Three strictly correlated electrons in a power-law dot

In the continuous plane, three electrons have a density ρ ∝ (1 + r²/4)⁻⁵. Pairs at distance d repel with w = 1/d − 1/√(d² + 4). V is the least mean repulsion of any plan, a joint distribution of the 3 positions with density ρ.

Bounds on V are rounded outwards (lower ones down, upper ones up), and percentages come from the printed numbers unless stated otherwise.

A first bound uses only ∫r²ρ = 3·(4/3) = 4. As Σ_{i<j} d² = 3Σ|r_i|² − |Σr_i|², the mean d² of the 3 pairs is at most 1·4 = 4, and since w is falling and convex in d², V is at least 3 times w at that d²: V ≥ 0.439.

Upper bounds. The mean number N(r) within r is 1, 2 at r = 0.653, 1.12. Cut ρ into 1200 thin annuli of equal weight, deal them into 400 equally likely configurations, optimize each one's angles and rotate it at random. Placing electrons at N(r) = t, 1 + t, 2 + t for 0 < t < 1 gives V ≤ 0.79996, the zigzag t, 2 − t, 2 + t gives 0.73553, and annealing the deal gives 0.72568 (2 s).

Lower bounds. Suppose w ≥ g = u(r) + u(r′) + Σ_{l≤L} K_l(r, r′) cos lθ at all radii and mutual angles θ, where each kernel K_l is positive semidefinite. Summed over all pairs and self-pairs, its term is a sum of squared multipole moments, which average at least those of ρ (zero for l > 0). So V ≥ 2∫ρu + ½∬ρρK₀ − ½Σ∫ρK_l(r, r). A semidefinite program finds g in 18 radial splines, and interval arithmetic checks it everywhere, lowering it slightly where needed. Gaps to the best plan are relative to its repulsion:
L | unknowns | V ≥ | gap | time | g at r = r′ = 0.87
0 | 171 | 0.59751 | 18% | 4 s | 0.197
1 | 342 | 0.72440 | 0.18% | 6 s | 0.352 + 0.176 cos θ
2 | 513 | no gain | 0.18% | 6 s | 0.352 + 0.176 cos θ
3 | 684 | no gain | 0.18% | 7 s | 0.352 + 0.176 cos θ
Terms of g under 0.0005 in size are left out.

So 0.72440 ≤ V ≤ 0.72568. What follows is uncertified. In the best plan, multipole fluctuations account for 23% of the unrounded gap (l = 0) and 22% (l = 1). The rest is any other l, w − g on the plan's pairs, and discretization.

The bound's derivative approximates the Kantorovich potential v = δV/δρ; a trap −v would balance the repulsion. The last three columns are averages over the best plan, for an electron at r and for the count within r:
r | N(r) | ρ | v − v(2) | outward force | distance to nearest neighbour | count's variance
0.26 | 0.19 | 0.88 | 0.911 | 0.54 | 1.3 | 0.16
0.48 | 0.60 | 0.72 | 0.776 | 0.68 | 1.2 | 0.24
0.61 | 0.90 | 0.61 | 0.686 | 0.69 | 1.1 | 0.25
0.74 | 1.20 | 0.50 | 0.595 | 0.70 | 1.3 | 0.27
0.87 | 1.50 | 0.40 | 0.506 | 0.67 | 1.4 | 0.28
1 | 1.77 | 0.31 | 0.421 | 0.63 | 1.4 | 0.52
1.2 | 2.12 | 0.21 | 0.303 | 0.55 | 1.4 | 0.46
1.4 | 2.39 | 0.13 | 0.204 | 0.45 | 1.4 | 0.29
2 | 2.81 | 0.030 | 0 | 0.24 | 2.1 | 0.15

How closely the rounded series for g follow w at r = r′ = 0.87:
θ | w | L = 1 | L = 2 | L = 3
15° | 3.906 | 0.522 | 0.522 | 0.522
30° | 1.733 | 0.504 | 0.504 | 0.504
45° | 1.027 | 0.476 | 0.476 | 0.476
60° | 0.691 | 0.440 | 0.440 | 0.440
75° | 0.502 | 0.398 | 0.398 | 0.398
90° | 0.387 | 0.352 | 0.352 | 0.352
105° | 0.313 | 0.306 | 0.306 | 0.306
120° | 0.264 | 0.264 | 0.264 | 0.264
150° | 0.212 | 0.200 | 0.200 | 0.200
180° | 0.197 | 0.176 | 0.176 | 0.176

Each program's dual is a relaxed pair distribution. In any plan 3 + 2⟨Σ_{i<j} cos lθ⟩ is a mean square, but these distributions need to keep it nonnegative only for l ≤ L:
l | L = 1 | L = 2 | L = 3 | plan
1 | 0.3 | 0.3 | 0.3 | 0.2
2 | 0.4 | 0.4 | 0.4 | 0.4
3 | 7 | 7 | 7 | 7
4 | 1.3 | 1.3 | 1.3 | 2.8
5 | 2.3 | 2.2 | 2.3 | 0.7
6 | 4 | 4 | 4 | 4

Some of the plan's configurations, as radii and angles from the outermost, with their repulsion before rounding:
1.3 at 0°, 1.3 at 125°, 0.19 at 244°: repulsion 0.703
1.2 at 0°, 1.2 at 116°, 0.33 at 240°: repulsion 0.773
1.8 at 0°, 0.79 at 109°, 0.43 at 262°: repulsion 0.707
2.7 at 0°, 0.62 at 99°, 0.52 at 269°: repulsion 0.578
2.6 at 0°, 0.61 at 98°, 0.54 at 268°: repulsion 0.586